Density-matrix bounds for hydroxyallene (H₂CCCHOH) as it twists about C1–C3, (4e, 4o)

The model geometry is Cs, with these bond lengths in Å: C1–C2 1.30; C2–C3 1.30; C3–O 1.37; C1–H1, C1–H2 1.08; C3–H3 1.08; O–H4 0.96. Angles: C1–C2–C3 180°, O–C3–C2 126°, H3–C3–C2 122°, H4–O–C3 110°, H1–C1–C2 122°. Dihedrals: O–C3–C1–H1 90°, H4–O–C3–C2 0°, H3–C3–C1–H1 −90°. From there the two halves turn rigidly about C1–C3, until the dihedral H1–C1–C3–O is θ = 0°, 20°, 40°, 55°, 70°, 80° and 90°. At each point H is the Coulomb Hamiltonian of 4 electrons in the 4 natural orbitals of a singlet CASSCF/6-31G solution, with 13 inner orbitals kept full. This finite model is defined by its integrals in double precision, and its lower bounds say nothing about the continuum.

Orbitals at 90° (main atomic weights):
1: σ(C1–C2); C1 2p 38%, C2 2p 31%, C2 2s 19%
2: π(C1–C2); C1 2p 51%, C2 2p 47%
3: π*(C1–C2); C1 2p 49%, C2 2p 48%
4: σ*(C1–C2); C2 2s 34%, C1 2p 26%, C1 2s 23%

E(θ) is H's lowest singlet eigenvalue, in millihartree (mEh) from −190.634 hartree. The correlation energy will mean its depth below the restricted Hartree–Fock solution of H that is reached from Φ, the closed-shell determinant of these orbitals with most weight in that state. How do the lower bounds hold up along this path, and do MP2 or coupled cluster fall below them?

Energy bounds are rounded outwards (lower ones down, upper ones up), and MP2, CCSD and CCSD(T) energies towards E. The bounds' gaps, and the percentages that follow, come from the printed numbers.

⟨H⟩ is linear in the one- and two-electron density matrices (the moments), so its minimum under conditions that every state obeys is a lower bound, here certified in interval arithmetic. The minimizing moments are called the optimum. With annihilators a, occupations n = a†a and their total N, ⟨B†B⟩ ≥ 0 for any linear combination B of monomials aa (D), a†a† (Q) or a†a (G). For aaa (T1) or a†aa (T2), the three-electron terms cancel in ⟨B†B + BB†⟩ ≥ 0. The moments are spin-invariant, and obey the sum rules ⟨X(N − 4)⟩ = ⟨XS_z⟩ = 0 for X = 1 or a†a.

Full CI gives the trial state Ψ, which is numerically exact, so the gaps below are the lower bounds' own slack.
θ | natural occupations | weight of Φ | correlation energy | E ≤
0° | 1.99 1.80 0.20 0.02 | 0.89 | 64.6 | 65.558
20° | 1.98 1.89 0.10 0.02 | 0.94 | 58.9 | 20.065
40° | 1.98 1.91 0.08 0.02 | 0.95 | 56.7 | −15.900
55° | 1.98 1.92 0.08 0.02 | 0.95 | 55.7 | −35.412
70° | 1.98 1.93 0.07 0.02 | 0.96 | 55.1 | −48.171
80° | 1.98 1.93 0.07 0.02 | 0.96 | 54.9 | −52.836
90° | 1.98 1.93 0.07 0.02 | 0.96 | 54.8 | −54.394

Lower bounds, with each gap as a share of the correlation energy:
θ | DQ | DQG | DQG+T1 | DQG+T1+T2
0° | −14.1 (123%) | 63.735 (2.8%) | 65.415 (0.22%) | 65.554 (0.0062%)
20° | −70.4 (154%) | 18.621 (2.5%) | 19.792 (0.46%) | 20.061 (0.0068%)
40° | −109.4 (165%) | −17.179 (2.3%) | −16.209 (0.54%) | −15.904 (0.0071%)
55° | −130.2 (170%) | −36.627 (2.2%) | −35.734 (0.58%) | −35.416 (0.0072%)
70° | −143.6 (173%) | −49.350 (2.1%) | −48.500 (0.60%) | −48.175 (0.0073%)
80° | −148.5 (174%) | −54.003 (2.1%) | −53.166 (0.60%) | −52.840 (0.0073%)
90° | −150.1 (175%) | −55.557 (2.1%) | −54.725 (0.60%) | −54.397 (0.0055%)
mean seconds | 0.01 | 0.02 | 0.02 | 0.06

Next is the DQG optimum, uncertified. An eigenvalue is the least value of a condition's mean square over B with coefficients of norm 1 (– if above −10⁻⁵).
θ | DQG gap | largest difference from Ψ's occupations | T1 eigenvalue | T2 eigenvalue | gap closed by T1
0° | 1.823 | 0.0046 | −0.0019 | −0.0036 | 92%
20° | 1.444 | 0.0056 | −0.0029 | −0.0053 | 81%
40° | 1.279 | 0.0045 | −0.0028 | −0.0051 | 76%
55° | 1.215 | 0.0040 | −0.0024 | −0.0042 | 73%
70° | 1.179 | 0.0038 | −0.0021 | −0.0038 | 72%
80° | 1.167 | 0.0037 | −0.0020 | −0.0036 | 72%
90° | 1.163 | 0.0037 | −0.0020 | −0.0036 | 72%

At 0°, where the DQG gap is largest in mEh, Ψ has the leading weights |2200⟩ 0.891, |2020⟩ 0.097, |1111⟩ 0.0079 (digits are occupations of that point's natural orbitals, in order). The DQG optimum violates T2, for example on orbitals 1 [σ(C1–C2)], 2 [π(C1–C2)] and 3 [mixed]. Take B₁ = a†₁↑a₃↑a₂↑ and B₂ = a†₁↓a₃↓a₂↑ (braces are anticommutators).
rounded mean of | Ψ | DQG
{B₁†, B₁} = (1−n₁↑)n₂↑n₃↑ + n₁↑(1−n₂↑)(1−n₃↑) = n₁↑ − n₁↑n₂↑ − n₁↑n₃↑ + n₂↑n₃↑ | 0.0025 | 0.0015
{B₂†, B₂} = (1−n₁↓)n₂↑n₃↓ + n₁↓(1−n₂↑)(1−n₃↓) | 0.0009 | −0.0004
{B₁†, B₂} = −[n₂↑ + (1−n₂↑)]a†₁↓a†₃↑a₃↓a₁↑ = −a†₁↓a†₃↑a₃↓a₁↑ | −0.0011 | −0.0015
The last column's −0.0004 for B₂ is already impossible, and the cross term makes it worse. For B = B₁ + B₂, ⟨B†B + BB†⟩ = 0.0015 − 0.0004 − 2×0.0015 = −0.0019, against 0.0012 in Ψ. Alone, this 2×2 block gives E ≥ 64.038, closing 17% of the gap.

That optimum also violates T1, for example on orbitals 1 [σ(C1–C2)], 2 [π(C1–C2)] and 3 [mixed]. Take B₁ = a₃↑a₂↑a₁↓ and B₂ = a₃↓a₂↑a₁↑.
rounded mean of | Ψ | DQG
{B₁†, B₁} = n₁↓n₂↑n₃↑ + (1−n₁↓)(1−n₂↑)(1−n₃↑) = 1 − n₁↓ − n₂↑ − n₃↑ + n₁↓n₂↑ + n₁↓n₃↑ + n₂↑n₃↑ | 0.0022 | 0.0015
{B₂†, B₂} = n₁↑n₂↑n₃↓ + (1−n₁↑)(1−n₂↑)(1−n₃↓) | 0.0006 | −0.0004
{B₁†, B₂} = [n₂↑ + (1−n₂↑)]a†₁↓a†₃↑a₃↓a₁↑ = a†₁↓a†₃↑a₃↓a₁↑ | 0.0011 | 0.0015
The last column's −0.0004 for B₂ is already impossible, and the cross term makes it worse. For B = B₁ − B₂, ⟨B†B + BB†⟩ = 0.0015 − 0.0004 − 2×0.0015 = −0.0019, against 0.0006 in Ψ. Alone, this 2×2 block gives E ≥ 63.932, closing 11% of the gap.

At 90°, Ψ has the leading weights |2200⟩ 0.956, |2020⟩ 0.031, |1111⟩ 0.0093. The DQG optimum violates T1, for example on orbitals 1 [σ(C1–C2)], 2 [π(C1–C2)] and 3 [π*(C1–C2)]. Take B₁ = a₃↑a₂↑a₁↓ and B₂ = a₃↓a₂↑a₁↑.
rounded mean of | Ψ | DQG
{B₁†, B₁} = n₁↓n₂↑n₃↑ + (1−n₁↓)(1−n₂↑)(1−n₃↑) = 1 − n₁↓ − n₂↑ − n₃↑ + n₁↓n₂↑ + n₁↓n₃↑ + n₂↑n₃↑ | 0.0012 | 0.0009
{B₂†, B₂} = n₁↑n₂↑n₃↓ + (1−n₁↑)(1−n₂↑)(1−n₃↓) | 0.0019 | 0.0004
{B₁†, B₂} = [n₂↑ + (1−n₂↑)]a†₁↓a†₃↑a₃↓a₁↑ = a†₁↓a†₃↑a₃↓a₁↑ | 0.0015 | 0.0020
In the last column the cross term's size exceeds the Cauchy–Schwarz limit √(0.0009×0.0004) = 0.0006. For B = B₁ − B₂, ⟨B†B + BB†⟩ = 0.0009 + 0.0004 − 2×0.0020 = −0.0027, against 0.0001 in Ψ. Alone, this 2×2 block gives E ≥ −55.509, closing 4.1% of the gap.

MP2, CCSD (iterated from the CISD amplitudes) and CCSD(T) are floating-point values for the same H, on the restricted Hartree–Fock solution that Φ relaxes to.
θ | HOMO–LUMO gap (hartree) | MP2 | CCSD | CCSD(T)
0° | 0.46 | 91.6 | 65.738 | 65.724
20° | 0.57 | 37.7 | 20.230 | 20.224
40° | 0.62 | −0.4 | −15.748 | −15.752
55° | 0.64 | −20.8 | −35.266 | −35.270
70° | 0.66 | −34.1 | −48.029 | −48.032
80° | 0.66 | −38.9 | −52.694 | −52.698
90° | 0.66 | −40.5 | −54.253 | −54.256
All the values shown lie above the upper bounds, and so above E.

One point's lower bound and another's upper bound enclose E(0°) − E(90°), which the trial energies put at 119.952.
conditions | at least | at most | width over that
DQG | 63.735 − (−54.394) = 118.129 | 65.558 − (−55.557) = 121.115 | 2.5%
DQG+T1 | 65.415 − (−54.394) = 119.809 | 65.558 − (−54.725) = 120.283 | 0.40%
DQG+T1+T2 | 65.554 − (−54.394) = 119.948 | 65.558 − (−54.397) = 119.955 | 0.0058%
DQG proves that 90° is the lowest of these points in this orbital space, whereas DQ cannot rule out 20°, 40°, 55°, 70° or 80°.